Γ₈⊗t₂ Jahn–Teller model with anharmonicity: lowest level of a sector

An electronic quartet is coupled to three degenerate vibrations aᵢ through Hermitian 4×4 matrices with ΓᵢΓₖ + ΓₖΓᵢ = 2δᵢₖ. Their number of quanta, N = Σaᵢ†aᵢ, has no cut-off, and in units of one quantum
H = N + 0.5N(N − 1) + 1.5ΣᵢΓᵢ(aᵢ + aᵢ†).
Enclose the lowest energy E among the states that H connects to a state with no quanta.

Bounds are rounded outwards (lower ones down, upper ones up). Gaps, misses and percentage errors come from the printed numbers.

With A = ΣΓᵢaᵢ, anticommutation gives AA† + A†A = 2N + 3. So repeated A† generates a chain from N = 0, along which A†A takes the values 0, 3, 2, 5, 4, …. In this chain d(n) = ⟨n|H|n⟩ and β(n) = ⟨n−1|H|n⟩², counting sites from 0.
d(2j) = 2j + 0.5(2j)(2j−1) = 2j² + j, β(2j) = 2.25(2j).
d(2j+1) = (2j+1) + 0.5(2j+1)(2j) = 2j² + 3j + 1, β(2j+1) = 2.25(2j+3).
Thus d = 0, 1, 3, 6, 10, 15, 21, 28, … and β = 0, 6.75, 4.5, 11.25, 9, 15.75, 13.5, 20.25, ….

For any weight q > 0, a link can lower the energy by at most qψ(n)² + (β/q)ψ(n−1)², by a completed square. So H ≥ diag R, with R(n) = d(n) − q(n) − β(n+1)/q(n+1) and q(0) = 0. The weights q(2j) = 1.5(2j) and q(2j+1) = 0.75(2j+3) give
R(2j) = 2j² + j − 1.5(2j) − 3 = 2j² − 2j − 3,
R(2j+1) = 2j² + 3j + 1 − 0.75(2j+3) − 1.5 = 2j² + 1.5j − 2.75.
So R = −3, −2.75, −3, 0.75, 1, … and E ≥ R(0) = −3.

Now keep sites 0 to 5 exact. For the tail, q(2j) = 2.5(2j) and q(2j+1) = 1.5(2j+3) give
R(2j) = 2j² + j − 2.5(2j) − 1.5 = 2j² − 4j − 1.5,
R(2j+1) = 2j² + 3j + 1 − 1.5(2j+3) − 0.9 = 2j² − 4.4.
Beyond site 5, R(n) ≥ R(6) = 4.5 ≥ x = −2.635, so there the pivots of H − x, eliminated inwards by p(n) = d(n) − x − β(n+1)/p(n+1), are at least q(n). From q(6) = 15, rounding down:
p(5): 17.635 − 13.5/15 → 16.735
p(4): 12.635 − 15.75/16.735 → 11.693
p(3): 8.635 − 9/11.693 → 7.865
p(2): 5.635 − 11.25/7.865 → 4.204
p(1): 3.635 − 4.5/4.204 → 2.564
p(0): 2.635 − 6.75/2.564 → 0.002
All are positive, so E ≥ −2.635. The state ψ = (49, −50, 25, −11, 3, −1) has Σψ² = 5657 and Σdψ² = 2500 + 1875 + 726 + 90 + 15 = 5206, and the links subtract 2(2450√6.75 + 1250√4.5 + 275√11.25 + 33√9 + 3√15.75) ≥ 20100.4, so ⟨H⟩ ≤ (5206 − 20100.4)/5657 ≤ −2.632.

The coupling lowers the level by S = d(0) − E ≈ 2.63. Each row is a separate certificate, whose pivots keep more digits than the worked ones.
last site kept | lower (pivots) | upper (chain cut there) | gap/S | time
1 | −3.50 (tail) | −2.14 | 0.52 | 3 ms
2 | −2.65 | −2.50 | 0.057 | 3 ms
3 | −2.637 | −2.619 | 0.0068 | 3 ms
4 | −2.6345 | −2.6324 | 8.0e-4 | 3 ms
6 | −2.6336198 | −2.6336169 | 1.1e-6 | 3 ms
7 | −2.633618161 | −2.633618123 | 1.4e-8 | 3 ms
(tail): set by the least R further out.

The bound −3 misses by 14% of S, of which 52% is ⟨R⟩ − R(0) and 48% the dropped squares. Uncertified, ⟨N⟩ ≈ 0.730.

Second-order perturbation theory about site 0 gives 0 − 6.75/1 ≈ −6.750, which is too low by 157% of S. Fourth order adds (6.75/1²)(6.75/1 − 4.5/3) ≈ 35.438, and the sum, 28.688, is too high by 1191% of S.

With the couplings scaled by λ, new round weights, and the miss and S taken from each row's upper bound:
λ | bound from the least R | E | its miss/S
0.25 | −0.3750 | [−0.3375, −0.3374] | 11%
0.5 | −1.125 | [−1.001, −1.000] | 13%
1.5 | −5.53 | [−4.53, −4.52] | 22%
2 | −7.63 | [−6.62, −6.61] | 15%
3 | −12.50 | [−11.34, −11.33] | 10%